Bounds on ground-state correlations in the infinite-U Hubbard model on the diamond chain at n = 2/3

Spin-½ electrons move on an infinite one-dimensional lattice with sites A, B and C in each cell, and the operators c are projected so that no site is doubly occupied. Each cell's bonds, with the far end's cell offset in brackets, are A–B, A–C, B–A(1), C–A(1). Coordination numbers are 4 for A, and 2 for B and C.

  H = −Σ_bonds t T_ij,

with T_ij = Σ_σ (c†_iσ c_jσ + h.c.) and n_i = n_i↑ + n_i↓. Here t = 1. There are n = 2/3 electrons per site, or 2 per cell, and e is the ground-state energy per site. What can be proved about ⟨S(A0)·S(B0)⟩ and ⟨n(B0)⟩, with S_i the spin at i, and about other local means, in any ground state averaged over the translations and point symmetries of H? Sites are named by position, so B1 is site B of cell 1.

Bounds and proved ranges are rounded outwards (lower ends down, upper ends up), and a tiny safety margin can shift even round values. Percentages and ratios come from the printed numbers.

Averaging also over spin rotations changes none of the means bounded here. The state's expectation values (moments) have the given density, and obey four more kinds of constraint. Minimizing and maximizing a mean over all symmetric moments that do so is a semidefinite program, whose dual certifies the range.

Positivity: ⟨O†O⟩ ≥ 0 for every O on one bond, and for all linear combinations of the following. Operators are taken from windows: those of radius 0 to 3, counted in bonds, around the sites A0 B0 hold 2, 6, 9 and 12 sites. The largest supplies c_i. That of radius 2 supplies S_i; n_i; c†_i c_j; c_i c_j; ñ_i c_j; S_i c_j; S_i S_j; S_i c_l. Here a pair i, j is a bond; l is two bonds from i; ñ_i = n_i − 2/3. Adjoints and all spin components are included. Positivity is also imposed for all O on the sites A0 B0 C0 A1. These involve 701 moments and give e ≥ −0.67944.

Energy: a ground state lies below every trial state. Uncorrelated sites, filled at random, have energy 0. A Fermi sea with one fixed spin direction on each site (a net spin of 0.33 per site) gives e ≤ −0.60020. Matrix-product states of bond dimension 16 and 40 give e ≤ −0.67346 and −0.67353. So the moments' energy is held below −0.67353.

Stationarity: ⟨[H, O]⟩ = 0 for every number-conserving O. A search among O of low degree gave ten independent equations with no new moments, raising the bound to −0.67934. An example follows. We write S_ij = ½ c†_i σ c_j + h.c. (σ being the Pauli matrices).
O = Σ_σ c†_iσ c_jσ − h.c., with i = B1, j = A1, gives after merging equivalent terms
  −2⟨n(A1)⟩ + 2⟨n(B1)⟩ + ⟨T(B1,C1)⟩ − ⟨T(A1,A2)⟩ + ⟨T(B0,B1)⟩ + ⟨T(C0,B1)⟩ − 0.5⟨n(A1) T(B1,C1)⟩ + 2⟨S(A1)·S(B1,C1)⟩ + 0.5⟨n(B1) T(A1,A2)⟩ − 2⟨S(B1)·S(A1,A2)⟩ − 0.5⟨n(A1) T(B0,B1)⟩ + 2⟨S(A1)·S(B0,B1)⟩ − 0.5⟨n(A1) T(C0,B1)⟩ + 2⟨S(A1)·S(C0,B1)⟩ = 0.
From the best trial state's unrounded means these terms are about −1.023, 1.488, 0.385, −0.161, −0.093, −0.093, −0.129, −0.293, 0.019, 0.182, 0.057, −0.198, 0.057 and −0.198, which cancel to three decimals. Without stationarity, the moments found at the lowest and highest ⟨S(A0)·S(B0)⟩ make it −0.12 and 0.01.

Stability: the state is a ground state of H − μN for some chemical potential μ, so ⟨O†[H − μN, O]⟩ ≥ 0. This is imposed for linear combinations of one-site operators from the window of radius 2. Since μ is unknown, they have to conserve N. For Hermitian O it is the sum rule ⟨[O, [H, O]]⟩ ≥ 0:
  O = n(A0) gives 4⟨T(A0,B0)⟩ ≥ 0.

The table has the proved ranges as constraints are added, and then as some are weakened again.
constraints | ⟨S(A0)·S(B0)⟩ | ⟨n(B0)⟩ | seconds
single bonds and energy | −0.322 to 0.108 | 0.5750 to 0.9250 | <0.1
positivity and energy | −0.092 to −0.011 | 0.7052 to 0.7729 | 5
+ stationarity | −0.088 to −0.011 | 0.7272 to 0.7503 | 6
+ stability | −0.088 to −0.011 | 0.7272 to 0.7503 | 5
all four, with the mean-field ceiling −0.60020 | −0.144 to 0.096 | 0.6742 to 0.8027 | 5
no energy ceiling | −0.254 to 0.167 | 0.4999 to 0.8720 | 4
no energy ceiling and no stability | −0.254 to 0.167 | 0.4999 to 0.8720 | 4
For ⟨S(A0)·S(B0)⟩, stationarity narrows the range by 4.9%. With no ceiling it is 5.5 times as wide. For ⟨n(B0)⟩, stationarity narrows the range by 66%. With no ceiling it is 16 times as wide.

With all constraints, the proved ranges are these, beside uncertified values.
mean | bonds apart | proved range | best trial state | mean field
⟨n(B0)⟩ | 0 | 0.7272 to 0.7503 | 0.7442 | 0.7493
⟨n(A0)⟩ | 0 | 0.499 to 0.546 | 0.512 | 0.501
⟨T(A0,B0)⟩ | 1 | 0.5051 to 0.5096 | 0.5052 | 0.4502
⟨T(A0,A1)⟩ | 2 | 0.014 to 0.213 | 0.161 | −0.003
⟨T(B0,B1)⟩ | 2 | −0.229 to 0.201 | −0.093 | −0.001
⟨T(B0,C0)⟩ | 2 | 0.056 to 0.423 | 0.385 | −0.496
⟨S(A0)·S(B0)⟩ | 1 | −0.088 to −0.011 | −0.073 | 0.081
⟨S(B0)·S(C0)⟩ | 2 | −0.425 to −0.130 | −0.414 | 0.125
⟨S(B0)·S(B1)⟩ | 2 | −0.245 to 0.140 | 0.001 | 0.140
⟨n(A0) n(B0)⟩ | 1 | 0.309 to 0.346 | 0.320 | 0.325
⟨n(B0) n(C0)⟩ | 2 | 0.494 to 0.573 | 0.552 | 0.500
⟨n(A0) n(A1)⟩ | 2 | 0.231 to 0.311 | 0.262 | 0.251
⟨n(B0) n(B1)⟩ | 2 | 0.469 to 0.588 | 0.539 | 0.562

The sign of the spin correlation is antiferromagnetic for ⟨S(A0)·S(B0)⟩ and ⟨S(B0)·S(C0)⟩, and left open for ⟨S(B0)·S(B1)⟩. The ranges prove, for instance, ⟨n(B0)⟩ > ⟨n(A0)⟩, ⟨n(B0) n(C0)⟩ > ⟨n(A0) n(A1)⟩ and ⟨n(B0) n(B1)⟩ > ⟨n(A0) n(A1)⟩. They exclude the mean-field value of ⟨T(A0,B0)⟩, ⟨T(A0,A1)⟩, ⟨T(B0,C0)⟩, ⟨S(A0)·S(B0)⟩ and ⟨S(B0)·S(C0)⟩. The energy itself is known to 0.86% of the 0.67353 gained over the uncorrelated sites: −0.67934 ≤ e ≤ −0.67353.